Glauber dynamics of the three-state Potts model on the breathing kagome lattice

Every site of the breathing kagome lattice (each site has 2 up-triangle bonds and 2 down-triangle bonds) has a colour a, b or c. A configuration's weight has a factor 6/5 per up-triangle bond with equal colours and 1/3 per down-triangle bond with equal colours. At rate 1 each site is redrawn given the rest. Bound the generator's least nonzero decay rate Δ, for all large periodic systems whose sides are multiples of 6 cells.

All bounds and ranges are rounded outwards (lower limits down, upper ones up). The percentage width comes from the printed bounds.

Dobrushin's bound. A one-site difference between two coupled copies heals at rate 1. It spreads to a neighbour no faster than its influence, the total variation by which it changes that neighbour's law. So Δ ≥ 1 − Σ influence. Throughout, outside neighbours are treated as independent, even if shared or adjacent, which only adds cases. A site's law, as one neighbour (the partner) changes, with one row for each value of its odds, up to symmetry:
other neighbours | odds a:b:c without the partner | odds if the partner is a, b, c | influence (decimals rounded up)
up-triangle bond:
up-triangle a, down-triangle bc | 18:5:5 | 108:25:25, 18:6:5, 18:5:6 | 144/2291
up-triangle a, down-triangle bb | 54:5:45 | 324:25:225, 18:2:15, 54:5:54 | 0.0866
up-triangle a, down-triangle ab | 6:5:15 | 36:25:75, 2:2:5, 6:5:18 | 273/3944
up-triangle a, down-triangle aa | 2:15:15 | 4:25:25, 2:18:15, 2:15:18 | 3/35
down-triangle bond:
up-triangle ab, down-triangle c | 18:18:5 | 6:18:5, 18:6:5, 54:54:5 | 12/29
up-triangle ab, down-triangle a | 2:6:5 | 2:18:15, 2:2:5, 6:18:5 | 104/261
up-triangle aa, down-triangle b | 108:25:75 | 36:25:75, 324:25:225, 108:25:25 | 1125/2686
up-triangle aa, down-triangle a | 12:25:25 | 4:25:25, 36:25:75, 36:75:25 | 25/68
With the largest influences rounded up, 1 − (2·0.0866 + 2·0.4189) is about −0.011, so it fails.

Pairs. Minus the generator is a sum H of projectors hₓ = 1 − (conditional average over site x), which commute unless adjacent, so H² ≥ H + Σ{h,h′} over bonds. Also {h,h′} ≥ −c(h + h′), with c the two sites' maximal correlation given the rest. The largest distinct values:
bond | their odds without each other | joint weights | c²
up-triangle | 2:15:15, 2:15:15 | [[8,50,50], [50,450,375], [50,375,450]] | 9/1225
up-triangle | 2:15:15, 5:54:45 | [[4,36,30], [25,324,225], [25,270,270]] | 0.00739
up-triangle | 54:5:45, 54:5:45 | [[5832,450,4050], [450,50,375], [4050,375,4050]] | 0.00744
up-triangle | 54:5:45, 45:5:54 | [[972,90,972], [75,10,90], [675,75,972]] | 0.00744
down-triangle | 108:25:75, 108:25:75 | [[11664,8100,24300], [8100,625,5625], [24300,5625,5625]] | 0.167
down-triangle | 108:25:75, 18:5:18 | [[1944,1620,5832], [1350,125,1350], [4050,1125,1350]] | 0.168
down-triangle | 108:25:75, 75:25:108 | [[8100,8100,34992], [5625,625,8100], [16875,5625,8100]] | 0.164
down-triangle | 18:18:5, 18:18:5 | [[324,972,270], [972,324,270], [270,270,25]] | 144/841
So c ≤ 0.0863 on up-triangle bonds and 12/29 on down-triangle bonds. Then 1 − (2·0.0863 + 2·12/29) is about −0.00019, so it fails.

Clusters. A semidefinite program shares the products in H² among the connected sets of k sites, so that each set's Σb{h,h′} + Σah is ≥ 0 for every boundary. Then Δ ≥ 1 − Σa, summed over the sets that contain a site.
k | shapes | boundary cases | Δ ≥ (each a constant) | Δ ≥ (each a depends on the neighbours) | unknowns in the latter | seconds
2 | 2 | 342 | none | 0.0752 | 108 | 0.6

Upper bound. Δ ≤ ⟨H²⟩/⟨H⟩ for any test function. Take Σεₓuₓ, with u = 0, 1, −1 on a, b, c and ε having phases in multiples of π/3 whose differences have mean cosine 1 on up-triangle bonds and −1/2 on down-triangle bonds (averaging over the pattern's symmetric images gives every such bond that mean). With dₓ = hₓuₓ, the ratio is 1 + 2Σ_bonds Re(ε*ε′)⟨dd′⟩/Σ_sites |ε|²⟨d²⟩. Each average lies between its extremes over all boundary conditions of a surrounding patch:
patch | ⟨d²⟩ | ⟨dd′⟩ up-triangle | ⟨dd′⟩ down-triangle | Δ ≤
7 sites (0.03 s) | 0.522 to 0.6 | −0.0336 to −0.0258 | 0.147 to 0.194 | 0.669
10 sites (0.08 s) | 0.534 to 0.586 | −0.0324 to −0.027 | 0.151 to 0.191 | 0.651
12 sites (0.3 s) | 0.536 to 0.577 | −0.0319 to −0.0271 | 0.154 to 0.188 | 0.640
Per cell, the last is 1 + (−6·0.0271 − 3·0.154)/(3·0.577). So 0.0752 ≤ Δ ≤ 0.640, a width of 88% of the upper bound.